Quantum Max Cut on a graph with 11 vertices and 15 edges

On 11 qubits, hᵢⱼ = (1 − SWAPᵢⱼ)/2 projects on a singlet. Bound the top eigenvalue λ of Σ hᵢⱼ over the 15 edges 1–2, 2–3, 2–4, 2–5, 2–9, 2–11, 5–6, 6–7, 6–8, 6–10, 7–8, 7–10, 8–9, 8–10, 10–11.

Bounds are rounded outwards (lower ones down, upper ones up). Percentages come from the printed bounds, and the share of λ that the matching achieves is rounded down.

Any state's score bounds λ from below. A maximum cut, {1,3,4,5,7,9,10,11} | {2,6,8}, misses 6–8, 7–10, 10–11, and scores 12/2 as a product state. Singlets on the matching 2–11, 5–6, 7–10, 8–9 leave 1/4 on the other edges, and score 4 + 11/4 = 6.75.

From above, a star of d edges has Σh ≤ (d+1)/2, so the positive parts of 2⟨h⟩ − 1 form a fractional matching. Its dual, yᵢ + yⱼ ≥ 1 with y = 1 on {2,6,8,10} (0 elsewhere), gives λ ≤ (15 + 4)/2 = 9.5.

Squares of Hermitian operators are nonnegative, and expand by h² = h and {hᵢⱼ, hᵢₖ} = (hᵢⱼ + hᵢₖ − hⱼₖ)/2. Images are under the 36 symmetries generated by (8 10)(9 11), (5 9)(6 8), (3 4) and (1 3).
  (7 − 2(h₁,₂ + h₂,₃ + h₂,₄ + h₂,₅ + h₂,₉ + h₂,₁₁))² ≤ 49 − 14(h₁,₂ + h₂,₃ + h₂,₄ + h₂,₅ + h₂,₉ + h₂,₁₁) (non-edges dropped), weight 18
  (9 − 6h₅,₆ − 4h₆,₇ − 2(h₆,₈ + h₆,₁₀))² = 81 − 48h₅,₆ − 36h₆,₇ − 20(h₆,₈ + h₆,₁₀) − 12h₅,₇ − 6(h₅,₈ + h₅,₁₀) − 4(h₇,₈ + h₇,₁₀) − 2h₈,₁₀, weight 3, 3 images
  (10 − 6h₅,₆ − 5h₆,₇ − 3(h₆,₈ + h₆,₁₀))² = 100 − 51h₅,₆ − 45h₆,₇ − 30(h₆,₈ + h₆,₁₀) − 15h₅,₇ − 9(h₅,₈ + h₅,₁₀) − 7.5(h₇,₈ + h₇,₁₀) − 4.5h₈,₁₀, weight 2, 3 images
The weighted sum is ≥ 0, with constant 18×49 + 3×3×81 + 3×2×100 = 2211. Dropping non-edges, each coefficient of −h should reach 252:
  1–2, 2–3, 2–4: 18×14 = 252
  2–5, 2–9, 2–11: 18×14 = 252
  5–6, 8–9, 10–11: 3×48 + 2×51 = 246, short by 6 each
  6–7, 7–8, 7–10: 3×36 + 2×3×4 + 2×45 + 2×2×7.5 = 252
  6–8, 6–10, 8–10: 2×3×20 + 3×2 + 2×2×30 + 2×4.5 = 255
Since h ≤ 1, λ ≤ (2211 + 18)/252 < 8.8453.

Diagonalization certifies 8.08609 ≤ λ ≤ 8.08610. Measured from the lower end, the stars are 17% off and these squares 9.4%. At level k of a hierarchy, a semidefinite program finds the best sum of squares of degree-k polynomials in Paulis or swaps:
  Pauli level 1 (14 moments): λ ≤ 11.3055, 40% off
  swap level 1 (118 moments): λ ≤ 8.2112, 1.5% off
  Pauli level 2 (118 moments, 0.1 s): λ ≤ 8.1233, 0.46% off
  swap level 1 plus products of two edges (272 moments, 0.2 s): λ ≤ 8.08648, 0.0048% off

Uncertified ⟨h⟩ at swap level 1 (in brackets, the top eigenstate), for one edge of each symmetry class: 0.60 (0.62) on 1–2, 0.49 (0.43) on 2–5, 0.82 (0.87) on 5–6, 0.51 (0.51) on 6–7, 0.32 (0.27) on 6–8.

Total spin 11/2 scores 0. For each lower total spin S, the top eigenvalue, and its bound from swap level 1 with ⟨hS²⟩ = S(S+1)⟨h⟩ imposed:
  S = 9/2, irrep [10,1], dimension 11 − 1 = 10: x/2 ≈ 3.553, where x⁴ − 14x³ + 61x² − 90x + 33 = 0; bound 3.554
  S = 7/2, irrep [9,2], dimension 55 − 11 = 44: 6.113; bound 6.170
  S = 5/2, irrep [8,3], dimension 165 − 55 = 110: 7.586; bound 7.709
  S = 3/2, irrep [7,4], dimension 330 − 165 = 165: 8.086; bound 8.180
  S = 1/2, irrep [6,5], dimension 462 − 330 = 132: 7.719; bound 7.791
Only S = 3/2 has a bound reaching λ.

By the printed squares alone, the matching achieves 6.75/8.8453 ≥ 76.3% of λ.